Certifying the spin gap of a C₁₂H₁₀ hydrocarbon with two squares in the Pariser–Parr–Pople model

The molecule is C₁₂H₁₀, with the SMILES C=CC=CC1=CC(C2=CC=C2)=C1. Its 12 carbons, numbered in that order, have one π orbital each, and the 13 bonds are 1–2–…–11, 5–12, 7–12 and 8–11. The Hamiltonian is H = −Σ tᵢⱼhᵢⱼ + U Σ nᵢ↑nᵢ↓ + Σ Vᵢⱼ(nᵢ − 1)(nⱼ − 1), where hᵢⱼ = Σσ (c†ᵢσ cⱼσ + h.c.) hops along a bond. The hopping tᵢⱼ is 2.6 eV on 1–2 and 3–4, 2.2 eV on 2–3, 4–5 and 7–8, and 2.4 eV on the other bonds, with U = 11.26 eV. The geometry is idealized as flat, with bonds of 1.4 Å, regular rings, radial bonds from the rings and 120° angles in the chains; 1–2–3–4, 2–3–4–5, 3–4–5–12 and 6–7–8–11 are trans. The last sum has each pair of atoms once. At r Å apart, Vᵢⱼ is Ohno's form U/√(1 + (Ur/14.4)²) rounded to 0.01 eV, which at the shortest distances gives 7.59 eV at 1.40 Å, 6.11 eV at 1.98 Å and 5.25 eV at 2.425 Å.

For 12 π electrons in this finite lattice model, E(S) is the lowest energy with total spin S. Which spin lies lowest, and by how much?

Bounds are rounded outwards (lower ones down, upper ones up). Gaps and ratios come from the rounded numbers.

The Hückel levels are ±5.6609, ±4.7074, ±3.8244, ±2.1647, ±0.7766 and 0 (twice) eV, so 12 free electrons leave an open shell, with two in the two orbitals at 0 eV. Atoms 1, 3, 5, 7, 9 and 11 form one sublattice, against six in the other, so Ovchinnikov's rule suggests S = 0. The table has the first four of the seven possible spins.

S | multiplets | free electrons | E(S) ≤ (Lanczos vector)
0 | 226,512 | −34.27 | −24.575
1 | 382,239 | −34.27 | −24.489
2 | 196,625 | −32.71 | −23.302
3 | 44,044 | −28.39 | −20.089

The trial states suggest Δ = E(1) − E(0) ≈ 0.086 eV, but a positive lower bound on Δ needs a lower bound on E(1) above −24.575 eV. We minimize ⟨H⟩ over moments for which ⟨A†B⟩ is a positive semidefinite matrix, and verify the dual solution in interval arithmetic. The sector enters as ⟨A†Z⟩ = 0 for Z = Σnᵢ − 12 and the total Sᶻ − S and S⁺, which annihilate a multiplet's top state. Moments are averaged over particle–hole conjugation. Rung 0 draws A and B from 1, cᵢσ, nᵢ, nᵢ↑nᵢ↓, cᵢ↑cᵢ↓ and the spins Sᵢ, and each later rung adds a family, all together with adjoints, spin-rotated images and i ↔ j.

rung | added | moments | seconds | E(0) ≥ | E(1) ≥ | Δ ≥ | Δ ≤
0 | – | 312 and 552 | 0.6 | −34.268 | −34.268 | −9.693 | 9.779
1 | nᵢ↓cᵢ↑ on the 12 atoms | 408 and 750 | 1.2 | −29.626 | −29.407 | −4.832 | 5.137
2 | c†ᵢσ cⱼσ′ and cᵢσ cⱼσ′ on the 13 bonds | 943 and 1999 | 9.9 | −27.204 | −26.577 | −2.002 | 2.715
3 | Sᶻᵢcⱼ↑ + S⁻ᵢcⱼ↓ on the 13 bonds | 1325 and 2763 | 24 | −26.125 | −25.729 | −1.154 | 1.636
4 | nᵢcⱼ↑ on the 13 bonds | 1951 and 4028 | 56 | −25.566 | −25.359 | −0.784 | 1.077

No rung proves Δ > 0: the last leaves 0.870 eV between the bounds on E(1), which is 10 times the expected gap. The differences of each rung's two lower bounds, 0.219, 0.627, 0.396 and 0.207 eV from rung 1 on, are only estimates. At rung 2, a rotation-invariant mixture with only ⟨S²⟩ ≥ 2 has 943 moments and gives E(1) ≥ −27.161 eV, a loss of 0.584 eV. Keeping Sᶻ = 1 but dropping the condition on S⁺ gives −26.580 eV, a loss of 0.003 eV.

Some uncertified moments at rung 4, beside the trial states', are:

moment | S = 0, optimum | S = 0, trial | S = 1, optimum | S = 1, trial
⟨Sᶻ₁⟩ | 0.000 | 0.000 | 0.026 | −0.004
⟨Sᶻ₂⟩ | 0.000 | 0.000 | −0.004 | 0.002
⟨Sᶻ₃⟩ | 0.000 | 0.000 | 0.028 | −0.009
⟨Sᶻ₄⟩ | 0.000 | 0.000 | −0.0002 | 0.009
⟨Sᶻ₅⟩ | 0.000 | 0.000 | 0.005 | −0.031
⟨Sᶻ₆⟩ | 0.000 | 0.000 | 0.228 | 0.267
⟨Sᶻ₇⟩ | 0.000 | 0.000 | 0.002 | −0.006
⟨Sᶻ₈⟩ | 0.000 | 0.000 | 0.025 | 0.002
⟨h₁₂⟩ | 1.708 | 1.759 | 1.696 | 1.761
⟨h₂₃⟩ | 0.760 | 0.680 | 0.777 | 0.677
⟨h₃₄⟩ | 1.546 | 1.624 | 1.524 | 1.634
⟨h₄₅⟩ | 0.891 | 0.748 | 0.908 | 0.731
⟨h₅₆⟩ | 0.986 | 1.018 | 0.980 | 1.043
⟨h₅,₁₂⟩ | 0.971 | 0.997 | 0.969 | 1.028
⟨h₆₇⟩ | 0.844 | 0.785 | 0.853 | 0.767
⟨h₇₈⟩ | 1.195 | 1.219 | 1.186 | 1.274
electrons per orbital at −2.1647 | 1.914 | 1.882 | 1.911 | 1.888
electrons per orbital at −0.7766 | 1.692 | 1.677 | 1.678 | 1.736
electrons per orbital at 0.0000 | 1.000 | 1.000 | 1.000 | 1.000
electrons per orbital at 0.7766 | 0.308 | 0.323 | 0.322 | 0.264